Band bottom of a rhombohedral array of quantum dots with space group R3̄m

A particle in the infinite continuum has H = −∇²/(4π²) + V. The cell is spanned by two unit vectors 120° apart and a perpendicular one of length 3, with extra translations (2/3, 1/3, 1/3) and (1/3, 2/3, 2/3). With centres in fractional coordinates, V = −1 in a ball of radius 0.41 centred at (0, 0, 0); and V = 0 elsewhere. Bound its least energy E₀.

Bounds are rounded outwards (lower ones down, upper ones up), and each term in a sum's upper bound is rounded up. Percentage widths come from the printed numbers.

The balls fill f = 3×(4π/3)×0.41³/(3×√3/2) ≈ 0.33336 of the cell. So ⟨V⟩ ≈ −0.33336, its variance is σ² ≈ 0.22223, and −1 ≤ E₀ ≤ −0.333. Wave vectors are listed in the reciprocal basis, so exp(2πi G·r) is periodic for integers G = (h, j, l) with j + l − h divisible by 3, and |G|² = (4/3)[h² + hj + j² + (1/12)l²]. The ground state is periodic, and every wave but the constant has kinetic energy t = |G|² ≥ 1. Temple's bound is ⟨V⟩ − σ²/(1 − 1 − ⟨V⟩) ≥ −1.000, no better than min V. Capping all those t at 1 lowers H to 1 + V minus the projector on the constant. So E is a lower bound if 1 + V − E is positive, with harmonic mean at least 1. At E = −0.578 that mean is 1/(0.33336/0.578 + 0.66664/1.578) ≈ 1.0008.

The Fourier coefficients are V(G) = V f F S, where F = 3(sin x − x cos x)/x³ at x = 2π|G| × radius, and S is the mean of exp(−2πi G·r) over the centres. Let w sum |V(G)|² over a set of equivalent G, so that by Parseval the w total σ². Off the constant, H ≥ t − 1, so by the Schur complement any E below 0 with Σ w/(t − 1 − E) ≤ ⟨V⟩ − E is a lower bound. Try E = −0.537, with F and w calculated from unrounded values:

G | count | t | x | F | S | w | w/(t − 0.463) ≤
(0, 0, 3) | 2 | 1 | 2.58 | 0.476 | 1 | 0.05030 | 0.0937
(1, 0, 1) | 6 | 13/9 | 3.10 | 0.317 | 1 | 0.06710 | 0.0684
(0, 1, 2) | 6 | 16/9 | 3.43 | 0.222 | 1 | 0.03287 | 0.0251
(1, 0, 4) | 6 | 28/9 | 4.54 | −0.007 | 1 | 3.41×10⁻⁵ | 0.0001
(1, 1, 0) | 6 | 4 | 5.15 | −0.068 | 1 | 0.00308 | 0.0009
(0, 0, 6) | 2 | 4 | 5.15 | −0.068 | 1 | 0.00103 | 0.0003
(0, 1, 5) | 6 | 37/9 | 5.22 | −0.072 | 1 | 0.00347 | 0.0010
(1, 1, 3) | 12 | 5 | 5.76 | −0.086 | 1 | 0.00990 | 0.0022

The remaining 0.05445, or 25% of σ², has t ≥ 49/9 and adds at most 0.0110. The total, 0.2027, is under ⟨V⟩ − E ≥ 0.2036, so E₀ ≥ −0.537, which beats −0.578.

In real space, cut out a ball of radius 0.5 around each dot, with a free (Neumann) wall, which can only lower the energy. These don't overlap, and H ≥ 0 between them. At E = −0.619 the radial solution sin(qr)/r has q ≈ 3.878, no node, and u′/u ≈ −2.51 at r = 0.41. The outer solution, with decay rate 4.943 and no slope at the wall, has the lower value −2.52 there. Joined, they make a positive u with Hu ≥ Eu, so E₀ ≥ −0.619, which is no better than −0.537.

Now keep all waves below t = Λ, and write [g] for a function's matrix in them. Schur's bound subtracts ([V²] − [V]²)/(Λ − 1 − E) from [V]. Capping the kinetic energy at Λ replaces [V] by [1/(Λ + V − E)]⁻¹ − Λ + E, since a positive g is at least [1/g]⁻¹. Either way, E is a lower bound if t plus that matrix has no eigenvalue below E.

waves | Λ | Ritz (upper) | Schur | capped | width/(⟨V⟩ − E₀) | time
1 | 1 | −0.33 | −0.67 | −0.58 | 178% | 5 ms
15 | 28/9 | −0.467 | −0.494 | −0.490 | 16% | 6 ms
53 | 52/9 | −0.4711 | −0.4810 | −0.4800 | 6.3% | 19 ms
139 | 12 | −0.4730 | −0.4764 | −0.4762 | 2.3% | 52 ms
405 | 208/9 | −0.4738 | −0.4751 | −0.4750 | 0.85% | 0.5 s
1009 | 385/9 | −0.47410 | −0.47455 | −0.47454 | 0.31% | 4.3 s

So −0.47454 ≤ E₀ ≤ −0.47410. The table's percentages take ⟨V⟩ − E₀ as 0.14074. From 139 waves on, the width falls about as Λ^−1.6. The Ritz state has kinetic energy 0.15, and 62% of its weight in the balls, which fill 33%.

Second-order perturbation theory has Σw/t ≈ 0.0503 + 0.0465 + 0.0185 + 1×10⁻⁵ + 0.0008 + 0.0003 + 0.0008 + 0.0020, plus at most 0.0101. Its energy, in [−0.463, −0.452], is provably too high.

At other strengths:

V scaled by | ⟨V⟩ | capped, one wave | E₀ from 405 waves
−1 | 0.333 | 0.183 | [0.2365, 0.2374]
0.25 | −0.083 | −0.099 | [−0.0915, −0.0913]
1 | −0.333 | −0.578 | [−0.4750, −0.4738]
4 | −1.333 | −3.393 | [−3.0043, −2.9960]